An electron in a layer with a Coulomb-like wall potential and an electric field: Temple and Lehmann bounds

In effective atomic units, H = −½ d²/dz² + 1/z + 10z acts in the 1D continuum region 0 < z < 1, with ψ = 0 on both walls. The electric force is 10, towards the left wall. Enclose E, the lowest level.

Bounds, including intermediate ones, are rounded outwards (lower ones down, upper ones up). Gaps and percentages come from the printed numbers.

If E < ρ ≤ E₂, the second level, then (H − E)(H − ρ) ≥ 0. That gives Temple's E ≥ ⟨H⟩ − variance/(ρ − ⟨H⟩) whenever ⟨H⟩ < ρ. Since 1/z + 10z ≥ 6.31, and the second level without it is at least 19.73, E₂ ≥ 26.04. Rounding down, take ρ = 26.

Put z = x and write ψ = f(x). On 0 < x < 1,
  Hf = [−x f″ + (2 + 20x²)f]/(2x).
The measure is dx, and f needs f(0) = 0 and f(1) = 0. The first three basis functions are
  f₁ = x − x²,  Hf₁ = 2 − x + 10x² − 10x³
  f₂ = x² − x³,  Hf₂ = −1 + 4x − x² + 10x³ − 10x⁴
  f₃ = x³ − x⁴,  Hf₃ = −3x + 7x² − x³ + 10x⁴ − 10x⁵
i, j | ⟨fᵢ, fⱼ⟩ | ⟨fᵢ, Hfⱼ⟩ | ⟨Hfᵢ, Hfⱼ⟩
1, 1 | 1/30 | 5/12 | 118/21
1, 2 | 1/60 | 89/420 | 239/84
2, 2 | 1/105 | 1/7 | 878/315
1, 3 | 1/105 | 53/420 | 2567/1260
2, 3 | 1/168 | 25/252 | 737/315
3, 3 | 1/252 | 193/2520 | 355/154

Alone, f₁ has ⟨H⟩ = 25/2 ≈ 12.500 and variance 12.32. Subtracting 12.32/13.5 ≈ 0.913 gives E ≥ 11.587.
The 2×2 secular equation 7ε² − 294ε + 2579 = 0 has roots 12.482 and 29.519 (rounded up), so E ≤ 12.482. Lehmann's vector, which maximizes the Temple bound, is near
  f = 2f₁ + f₂ = 2x − x² − x³,
  Hf = 3 + 2x + 19x² − 10x³ − 10x⁴,
with ⟨H⟩ = 279/22 ≈ 12.68 and variance 14.07. Subtracting 14.07/13.32 ≈ 1.06 gives E ≥ 11.62.
The 3×3 secular equation 6ε³ − 615ε² + 17416ε − 132542 = 0 has roots 12.341, 29.519 and 60.641 (rounded up), so E ≤ 12.341. Lehmann's vector is near
  f = 4f₁ + 8f₂ − 7f₃ = 4x + 4x² − 15x³ + 7x⁴,
  Hf = 49x − 17x² + 47x³ − 150x⁴ + 70x⁵,
with ⟨H⟩ = 37665/3034 ≈ 12.4143 and variance 1.378. Subtracting 1.378/13.59 ≈ 0.1014 gives E ≥ 12.312.

More polynomials close the gap, which is given relative to Δ = E₂ − E ≈ 15.5:
functions | Ritz upper | Temple with Ritz's vector | Lehmann lower | gap/Δ | seconds
1 | 12.51 | 11.58 | 11.58 | 0.060 | 0.002
2 | 12.49 | 11.48 | 11.64 | 0.055 | 0.003
3 | 12.341 | 12.221 | 12.313 | 0.0018 | 0.004
4 | 12.3304 | 12.3214 | 12.3265 | 2.5e-4 | 0.004
6 | 12.3300869 | 12.3300642 | 12.3300775 | 6.1e-7 | 0.006
8 | 12.33008646 | 12.33008616 | 12.33008635 | 7.1e-9 | 0.01

The lower bound that each floor gives, with three functions (the last is min Hψ/ψ for a polynomial with one node):
floor | ρ | Lehmann
potential's minimum | 26.04 | 12.3137
local energy | 27.8 | 12.3254
At ρ = 26, raising the lower bound from 12.313 to 12.33008635 closes 61% of the 3-function gap.

Local-energy bounds on the same level as the outer wall moves:
outer wall's z | lower | upper
0.7 | 17.032 | 17.033
0.9 | 13.278 | 13.279
1 | 12.330 | 12.331
1.3 | 11.063 | 11.064